Ground-state bootstrap of two coupled Kerr oscillators with three-photon driving

Bosonic modes a and b have, with no cut-off on the number of quanta,
  H = a†²a² − 2a†a − 0.25(a†³ + a³) + b†²b² − 2b†b − 0.25(b†³ + b³) + 0.25(a†b† + ab).
Bound its lowest eigenvalue E₀ on both sides.

Bounds, including derived ones, are rounded outwards (lower ones down, upper ones up). Widths and growth factors come from the printed numbers, and keep two significant digits.

H conserves a†a − b†b modulo 3. Means are taken in a ground state, averaged over all phase rotations that fix H, (a, b) → (b, a) and complex conjugation, so they are real. The equations of motion are
  [a, H] = 2a†a² − 0.75a†² − 2a + 0.25b†
  [b, H] = 2b†b² − 0.75b†² + 0.25a† − 2b
Stationarity, ⟨[O, H]⟩ = 0, gives
  O = ab: 2⟨a†a²b⟩ + 2⟨b†ab²⟩ − 0.75⟨b†a²⟩ − 0.75⟨b†²a⟩ + 0.25⟨a†a⟩ − 4⟨ab⟩ + 0.25⟨b†b⟩ + 0.25 = 0
  O = a³: 6⟨a†a⁴⟩ − 2.25⟨a†²a²⟩ + 0.75⟨b†a²⟩ − 4.5⟨a†a⟩ − 1.5 = 0
  O = b³: 6⟨b†b⁴⟩ − 2.25⟨b†²b²⟩ + 0.75⟨b†²a⟩ − 4.5⟨b†b⟩ − 1.5 = 0
No operator lowers the ground energy, so ⟨O†[H, O]⟩ ≥ 0:
  O = a: −2⟨a†²a²⟩ + 0.75⟨a³⟩ + 2⟨a†a⟩ − 0.25⟨ab⟩ ≥ 0
  O = a†: 2⟨a†²a²⟩ − 0.75⟨a³⟩ + 2⟨a†a⟩ + 0.25⟨ab⟩ − 2 ≥ 0
  O = a†a: 2.25⟨a³⟩ − 0.25⟨ab⟩ ≥ 0
  O = a†b: 2⟨a†²b†a²b⟩ − 2⟨a†b†²ab²⟩ − 0.75⟨b†a³b⟩ + 0.75⟨a†ab³⟩ − 0.25⟨a†a²b⟩ + 4⟨a†b†ab⟩ + 0.25⟨b†ab²⟩ − 2⟨b†²b²⟩ + 0.75⟨b³⟩ − 0.5⟨ab⟩ ≥ 0

For a short certificate, H equals −7.1 + Σ v†Gv, where the positive pivots of G's Gaussian elimination show that it is a sum of squares:
  v = (ab, b†b, a†a, 1), G = [0.0238, −0.11, 0, 0.2686; −0.11, 0.617, −0.0289, −1.41457; 0, −0.0289, 0.725, −1.4895; 0.2686, −1.41457, −1.4895, 6.699], pivots ≈ 0.024, 0.11, 0.72, 0.10
    v†Gv = 0.725a†²a² − 0.034a†b†ab − 0.11(a†b†²b + b†ab²) + 0.617b†²b² − 2.254a†a + 0.2686(a†b† + ab) − 2.21214b†b + 6.699
  v = (a², b, a†), G = [0.275, −0.0222, −0.25; −0.0222, 0.00914, 0.0231; −0.25, 0.0231, 0.232], pivots ≈ 0.28, 0.0073, 0.0036
    v†Gv = 0.275a†²a² − 0.25(a†³ + a³) − 0.0222(a†²b + b†a²) + 0.232a†a + 0.0231(a†b† + ab) + 0.00914b†b + 0.232
  v = (b², a†b, a, b†), G = [0.383, 0.11, 0.0704, −0.25; 0.11, 0.034, 0.0222, −0.0704; 0.0704, 0.0222, 0.022, −0.0417; −0.25, −0.0704, −0.0417, 0.169], pivots ≈ 0.38, 0.0024, 0.0074, 0.0037
    v†Gv = 0.034a†b†ab + 0.11(a†b†²b + b†ab²) + 0.383b†²b² + 0.0222(a†²b + b†a²) − 0.25(b†³ + b³) + 0.022a†a − 0.0417(a†b† + ab) + 0.203b†b + 0.169
So E₀ ≥ −7.1.

By themselves, squares O†O with O above degree 2 add nothing, since their leading terms can't cancel. They count in the rows that impose both ⟨O†O⟩ ≥ 0 and ⟨O†[H, O]⟩ ≥ 0. The table has the least and greatest ⟨H⟩ that the constraints allow, for all O up to a degree, from exactly checked semidefinite duals. The width between them is relative to 1.42, the best upper bound's gain over the best coherent state, whose energy is about −3.760.

constraints | free moments | lower | upper | width | seconds
squares only | 8 | −6.77 | none | — | 0.02
both, degree 2 | 12 | −6.77 | −1.17 | 3.9 | 0.07
both, degree 3 | 29 | −5.48 | −2.15 | 2.3 | 0.1
both, degree 4 | 52 | −5.1775 | −3.72 | 1.0 | 0.6
both, degree 5 | 78 | −5.17630691 | −4.87 | 0.22 | 3
both, degree 6 | 121 | −5.17630681 | −5.17630663 | 1.3×10⁻⁷ | 33

A trial state with 30 oscillator states a mode gives E₀ ≤ −5.17630680. With constraints left out at degree 5, each bound's distance from the opposite end of the best interval, [−5.17630681, −5.17630680], grows by the factor in brackets:

restriction | lower | upper
O above degree 2 only annihilates | −5.98 (×7.3×10⁶) | −2.13 (×9.9)
O above degree 2 has at most one creation operator | −5.243 (×6.1×10⁵) | −3.79 (×4.5)
no O above degree 2 mixes modes | −5.205 (×2.6×10⁵) | −4.02 (×3.8)
⟨O†[H, O]⟩ ≥ 0 only to degree 4, stationarity kept | −5.1763080 (×11) | −4.65 (×1.7)
⟨O†O⟩ only to degree 4 | −5.176333 (×240) | −4.75 (×1.4)

With ⟨H⟩ at most the trial state's energy, the constraints bound other means, beside uncertified values.

mean of | certified at degree 5 | an optimum with squares only
a†a | [1.74241, 1.74242] | 2.12
a†²a² | [1.84706, 1.84708] | 2.46
a†b† + ab | [−2.63886, −2.63884] | −2.11
a†b†ab | [3.27954, 3.27956] | 4.58

The best coherent state, rounded to a = −0.7 + i and b = 1.2 + 0.1i, gives E₀ ≤ −3.751. On the Fock states |1, 1⟩, |2, 2⟩, |2, 5⟩, |3, 3⟩, |5, 2⟩,
  H = [−4, 0.5, 0, 0, 0; 0.5, −4, −0.5√15, 0.75, −0.5√15; 0, −0.5√15, 8, 0, 0; 0, 0.75, 0, 0, 0; 0, −0.5√15, 0, 0, 8],
and the vector (−0.52, 1, 0.15, −0.15, 0.15) gives E₀ ≤ −4.95. The ratio ⟨a†²a²⟩/⟨a†a⟩² is in [0.6083, 0.6084], so the number distribution is narrower than Poisson's. The covariance of a†a and b†b is positive, in [0.24351, 0.24357].